Combining N-representability conditions on a budget: 9 electrons in 7 orbitals of the radical cation of cis-dichloroethylene with its C3–Cl4 bond stretched to 2.20 Å

C₂H₂Cl₂⁺, the radical cation of cis-dichloroethylene (SMILES Cl/C=C\Cl, with its heavy atoms numbered from the left), with its C3–Cl4 bond stretched from 1.66 to 2.20 Å. It lies in the xy plane. Bond lengths in Å: Cl1–C2 1.66; C2–C3 1.38. We keep 9 electrons in 7 atom-centred combinations of ROHF/6-31G orbitals of the doublet, and freeze the other 38. They are 1 = pz(Cl1), 2 = pz(C2), 3 = p(Cl4), 4 = pz(Cl4), 5 = sp(C3→Cl4), 6 = p(Cl4→C3), 7 = pz(C3).

H = Σ h_pq E_pq + ½ Σ (pq|rs)(E_pq E_rs − δ_qr E_ps), where E_pq = a_p†a_q + b_p†b_q, and a and b annihilate up and down electrons. Our bounds are for this finite model, defined by these rounded integrals, with h_pq = h_qp, (pq|rs) = (qp|rs) = (rs|pq) and all others zero. All energies are in millihartree.
h11 = −2368, h22 = −2369, h33 = −3338, h44 = −3329, h55 = −3061, h66 = −3456, h77 = −2733, h12 = −94, h14 = −2, h24 = −1, h27 = −115, h35 = 11, h36 = 12, h47 = −27, h56 = −168
(11|11) = 547, (11|22) = 281, (11|33) = 147, (11|44) = 143, (11|55) = 189, (11|66) = 151, (11|77) = 185, (22|22) = 636, (22|33) = 161, (22|44) = 159, (22|55) = 304, (22|66) = 177, (22|77) = 324, (33|33) = 535, (33|44) = 476, (33|55) = 267, (33|66) = 483, (33|77) = 224, (44|44) = 537, (44|55) = 265, (44|66) = 484, (44|77) = 225, (55|55) = 694, (55|66) = 322, (55|77) = 571, (66|66) = 557, (66|77) = 259, (77|77) = 625
(12|12) = 3, (25|25) = 1, (27|27) = 4, (34|34) = 30, (35|35) = 1, (36|36) = 33, (45|45) = 1, (46|46) = 33, (47|47) = 1, (56|56) = 8, (57|57) = 53, (67|67) = 1
(11|12) = −1, (11|14) = −1, (11|17) = 2, (11|27) = −2, (11|35) = −3, (11|36) = −6, (11|56) = 2, (22|12) = −6, (22|17) = 1, (22|27) = −9, (22|35) = −4, (22|36) = −4, (22|47) = −2, (22|56) = −2, (33|17) = 1, (33|24) = 1, (33|27) = −1, (33|36) = 1, (33|47) = −2, (33|56) = −3, (44|17) = 1, (44|24) = 2, (44|27) = −1, (44|36) = 1, (44|47) = −2, (44|56) = −3, (55|12) = −2, (55|17) = 3, (55|24) = 1, (55|27) = −11, (55|35) = −1, (55|36) = −1, (55|47) = −2, (55|56) = 3, (66|14) = −1, (66|17) = 1, (66|24) = 1, (66|27) = −2, (66|35) = −1, (66|56) = 3, (77|12) = −3, (77|17) = 3, (77|27) = −8, (77|47) = −6, (77|56) = −5
(25|57) = −4, (27|56) = 1, (45|57) = 2, (45|67) = 1, (46|57) = 6, (46|67) = 2, (47|56) = 2, (57|67) = 1

What is the best lower bound on the energy E of the lowest doublet that we can find, if the conditions that we add to P, Q and G may cost 1500 in all? The variational 2-RDM (two-electron reduced density matrix) lower bound, or bootstrap, is a semidefinite program. Its unknowns are the one- and two-body moments (expectation values), and it minimizes ⟨H⟩ under conditions that the true state meets. The moments that it finds, the minimizer, need not be those of any state. They can be taken real, and averaged over spin rotations and the changes of orbitals' signs that leave H unchanged. For an open shell, averaging over rotations makes the program smaller but the bound weaker. We start with the sum rules ⟨N⟩ = 9, ⟨E_pq N⟩ = 9⟨E_pq⟩ and ⟨S²⟩ = ¾, and with ⟨O†O⟩ ≥ 0 for every O that removes two electrons (the P condition), adds two (Q) or moves one (G).

For orbital 1, say, α1 = a1†a1, β1 = b1†b1, α1′ = 1 − α1, n1 = E11, m1 = 2 − n1, q1 = n1 − 1, S1 is its spin, and z1 and s1 project on zero and single occupation. A configuration lists the number of electrons in each orbital. The upper bound comes from a trial state, here the lowest doublet eigenvector, at −17168.895. Its main configurations, with their weights rounded down, are 2022111 21.7%, 2122110 18.3%, 1122111 14.6%, 2122200 6.1%, 2022021 4.8%, 2022201 4.7%. Numbers are computed in floating point unless they are called proved. Proved bounds are rounded outwards. Unproved energies and gains can be off by 1 in their last digit, as we round them so that they add up. Working uses the printed numbers, an expectation value given without working uses the unrounded moments, and a 0 may be a small number rounded.

P, Q and G give −17179.808, which leaves a gap of 10.913. We show a few of the moments, rounded, in units of 10⁻⁴. We mostly pick ones that differ a lot from the trial state's, or that a test below depends on.
moment | meaning | trial state | minimizer
m4 | holes in pz(Cl4) | 1222 | 1820
s2 | pz(C2) singly occupied | 5667 | 6014
s6 | p(Cl4→C3) singly occupied | 6639 | 6521
q2q7 | excess electrons in pz(C2) times excess electrons in pz(C3) | −1069 | −1215
S2·S7 | spin correlation of pz(C2) and pz(C3) | −1123 | −1579
S6·S7 | spin correlation of p(Cl4→C3) and pz(C3) | −396 | −619
E72 | an electron from pz(C2) to pz(C3) | 5510 | 5721
Against the trial state, the minimizer changes the terms of H that move no electrons by −10.84. Among the others, it saves most on moving an electron from pz(C2) to pz(C3) (−5.90).

Erdahl's T1 condition is ⟨O†O + OO†⟩ ≥ 0 for any sum O of products of three annihilators. The three-body terms cancel. T2 is like T1, but for products of a creator followed by two annihilators. The negative eigenvalues of the whole T1 matrix, over spin orbitals, add up to −2588 in those units, with most weight on products of the orbitals 127 (8%), 456 (7%), 277 (6%) and 125 (6%). Those of T2 add up to −10635, led by 6†56 (4%), 7†56 (4%), 6†12 (3%) and 5†56 (3%).

To find the numbered tests, we scan thousands of simple inequalities at the minimizer, and pick a few that it breaks, favouring short ones with a large estimated gain.

(1) X = m1 − q2 − q7, or 4 less the electrons in pz(Cl1), pz(C2) and pz(C3), takes integer values, so X² ≥ X.
⟨X⟩ = ⟨m1 − q2 − q7⟩ = 3282 − (−2449) − (−2475) = 8206
⟨X²⟩ = ⟨2 + m1 + 2 z1 − s2 − s7 − 2 m1q2 − 2 m1q7 + 2 q2q7⟩ = 20000 + 3282 + 2(30) − 6014 − 6256 − 2(811) − 2(−510) + 2(−1215) = 8040
⟨½X(X − 1)⟩ = ½(8040) − ½(8206) = −83, which is impossible. The trial state gives 8.5.

(2) This tests the spins and occupations of sp(C3→Cl4), p(Cl4→C3) and pz(C3) with the T2 operators u = b6†a5a6 and v = b7†a5a7, writing (u,v) for ⟨u†v + vu†⟩.
(u,u) = ⟨α5α6β6′ + α5′α6′β6⟩ = ⟨β6 + α5α6 − α5β6 − α6β6⟩ = 5292 + 31 − 3301 − 2032 = −10, which is already impossible
(v,v) = ⟨α5α7β7′ + α5′α7′β7⟩ = ⟨β7 + α5α7 − α5β7 − α7β7⟩ = 3763 + 1749 − 1339 − 635 = 3538
(u,v) = ⟨−a6†b7†b6a7⟩ = −412
For O = 11u + v, (O,O) = 121(−10) + 3538 + 22(−412) = −6736, which is impossible. The trial state gives 1473.

(3) The spin of sp(C3→Cl4) can couple to p(Cl4→C3) only while that holds one electron, and S5·S6 is −¾ in a singlet and ¼ in a triplet. So S5·S6 ≥ −¾ s6.
⟨¾ s6 + S5·S6⟩ = ¾(6521) + (−4905) = −14.25, which is impossible. The trial state gives 50.

(4) This tests the amplitude for moving an electron from pz(Cl1) to pz(C2) with the T1 operators u = a1a2b2, v = a1b1a2 and w = a1a7b7.
(u,u) = ⟨α1α2β2 + α1′α2′β2′⟩ = ⟨α1′ − α1′α2 − α1′β2 + α2β2⟩ = 1641 − 1510 − 536 + 769 = 364
(v,v) = ⟨α1β1α2 + α1′β1′α2′⟩ = ⟨α2 + α1′β1′ − α1′α2 − β1′α2⟩ = 3775 + 30 − 1510 − 536 = 1759
(w,w) = ⟨α1α7β7 + α1′α7′β7′⟩ = ⟨α1′ − α1′α7 − α1′β7 + α7β7⟩ = 1641 − 543 − 843 + 635 = 890
(u,v) = ⟨b2†b1α1′ − b2†b1α2⟩ = 171 − 983 = −812
(u,w) = ⟨a7†b7†b2a2⟩ = 337
(v,w) = ⟨−a7†b7†b1a2⟩ = −208
For O = 8u + 3v − 2w, (O,O) = 64(364) + 9(1759) + 4(890) + 48(−812) − 32(337) − 12(−208) = −4577, which is impossible. The trial state gives 1272.

T2′ extends T2 by letting each of its two squares add its own single annihilators, on any of the same orbitals, to O. Braces limit O to some orbitals. Three sets in braces give the orbitals for each of O's three factors. Doublet or quartet limits O to that spin.
A condition's cost is its number of Lagrange multipliers: one for an equation or inequality, and r(r + 1)/2 for each spin block with r rows, which makes 3724 for P, Q and G. Its least eigenvalue is that of its matrix at the current minimizer, in the moments' units, with a row for each distinct product of operators. Its gain is the rise in the bound when we add it and solve again.
These are the candidates, each tried on its own. Some come from the tests. The others are of types drawn at random, with any orbitals picked from many choices for a large estimated gain, at this minimizer or at the one with another candidate added.
condition | cost | least eigenvalue | gain
(a) (1) alone | 1 | – | 0.448
(b) T2 on {6,7}†{5}{6,7} | 46 | −81 | 1.145
(c) T2′ on {5,6} | 81 | −9.8 | 0.060
(d) (2) for every choice of orbitals | 210 | – | 0.894
(e) T1 on {1,2,4,7} | 220 | −139 | 3.243
(f) quartet T2 on {1,2,4,7} | 300 | −54 | 1.099
(g) T2 on {2,4,7}†{1,4}{2,7} | 378 | −40 | 0.475
(h) T2′ on {5,6,7}†{6,7}{5,6,7} | 510 | −107 | 1.348

Do the gains add? We try some pairs.
conditions | cost | sum of their gains | gain together
(a) and (b) | 47 | 1.593 | 1.311
(a) and (e) | 221 | 3.691 | 3.277
(a) and (h) | 511 | 1.796 | 1.710
(b) and (e) | 266 | 4.388 | 3.921
(b) and (g) | 424 | 1.620 | 1.639
(b) and (h) | 556 | 2.493 | 1.348
(c) and (e) | 301 | 3.303 | 3.244
(c) and (g) | 459 | 0.535 | 0.519
(d) and (e) | 430 | 4.137 | 3.803
(f) and (g) | 678 | 1.574 | 1.099
(f) and (h) | 810 | 2.447 | 2.450
(g) and (h) | 888 | 1.823 | 1.869
Of these pairs, (b) and (h) overlap most, by 1.145. (g) and (h) help each other most, by 0.046.

These are all the combinations that fit the budget and leave no room for another candidate.
conditions | cost | sum of their gains | gain together
(a), (b), (c), (d), (e), (f) and (g) | 1236 | 7.364 | 4.155
(a), (b), (c), (d), (e), (f) and (h) | 1368 | 8.237 | 4.940
(a), (b), (c), (d), (e), (g) and (h) | 1446 | 7.613 | 4.704
(a), (b), (c), (f), (g) and (h) | 1316 | 4.575 | 2.936
(a), (b), (d), (f), (g) and (h) | 1445 | 5.409 | 2.936
(a), (b), (e), (f), (g) and (h) | 1455 | 7.758 | 4.940
(a), (c), (d), (f), (g) and (h) | 1480 | 4.324 | 2.936
(a), (c), (e), (f), (g) and (h) | 1490 | 6.673 | 4.940
We keep (a), (b), (c), (d), (e), (f) and (h). Adding up the separate gains would have made the same choice.

The gap is now 5.973. What is still wrong with the minimizer?
moment | meaning | trial state | minimizer
q5q7 | excess electrons in sp(C3→Cl4) times excess electrons in pz(C3) | −579 | −793
S2·S5 | spin correlation of pz(C2) and sp(C3→Cl4) | −27 | −177
S2·S6 | spin correlation of pz(C2) and p(Cl4→C3) | 21 | 175
S5·S7 | spin correlation of sp(C3→Cl4) and pz(C3) | 349 | 487
E72 | an electron from pz(C2) to pz(C3) | 5510 | 5651
Against the trial state, the minimizer changes the terms of H that move no electrons by −6.10. Among the others, it saves most on moving an electron from pz(C2) to pz(C3) (−4.11), then an electron from pz(Cl4) to pz(C3) (−1.46).

The negative eigenvalues of T1 add up to −1359, led by 567 (9%), 125 (7%), 167 (5%) and 267 (5%). Those of T2 add up to −5221, led by 6†56 (4%), 5†56 (3%), 7†56 (3%) and 6†12 (3%).

(5) This tests the amplitude for moving an electron from pz(Cl4) to pz(C3) with the T1 operators u = a5a6b7, v = b4a5a6 and w = b5a6a7.
(u,u) = ⟨α5α6β7 + α5′α6′β7′⟩ = ⟨1 − α5 − α6 − β7 + α5α6 + α5β7 + α6β7⟩ = 33
(v,v) = ⟨β4α5α6 + β4′α5′α6′⟩ = ⟨β4′ − β4′α5 − β4′α6 + α5α6⟩ = 37
(w,w) = ⟨β5α6α7 + β5′α6′α7′⟩ = ⟨1 − β5 − α6 − α7 + β5α6 + β5α7 + α6α7⟩ = 2928
(u,v) = ⟨−b7†b4 + b7†b4α5 + b7†b4α6⟩ = 29
(u,w) = ⟨−a5†b7†b5a7⟩ = 325
(v,w) = ⟨−a7†b5†b4a5⟩ = 38
For O = 9u − 4v − w, (O,O) = 81(33) + 16(37) + 2928 − 72(29) − 18(325) + 8(38) = −1441, which is impossible. The trial state gives 2043.

Leaving out each addition in turn would lose 0.088, 0.000, 0.000, 0.000, 2.004, 0.248 and 0.785. So (2) for every choice of orbitals, for one, could now be dropped. For comparison, P, Q and G would leave 4.210 with all of T1 at a cost of 6958, or 1.465 with all of T2′ at a cost of 74781.

For the member of the multiplet with Sz = S, which S₊ annihilates, instead of the average over rotations, P, Q and G alone would cost 10675 and leave an energy gap of 4.607.

For the conditions that we kept, the Lagrange multipliers write H as a constant plus terms with nonnegative expectation values (a sum-of-squares certificate, too long to print). Rounding them and the trial state, checking in exact arithmetic and rounding the result outwards proves −17174.868 ≤ E ≤ −17168.894.
Evaluating the certificate in the trial state shows where the remaining gap is, rounded so as to add up: 0.457 in P, 0.504 in Q, 3.064 in G, 0.052 in (1), 0.598 in T1 on {1,2,4,7}, 0.482 in quartet T2 on {1,2,4,7} and 0.816 in T2′ on {5,6,7}†{6,7}{5,6,7}. The other conditions have under 0.001 each.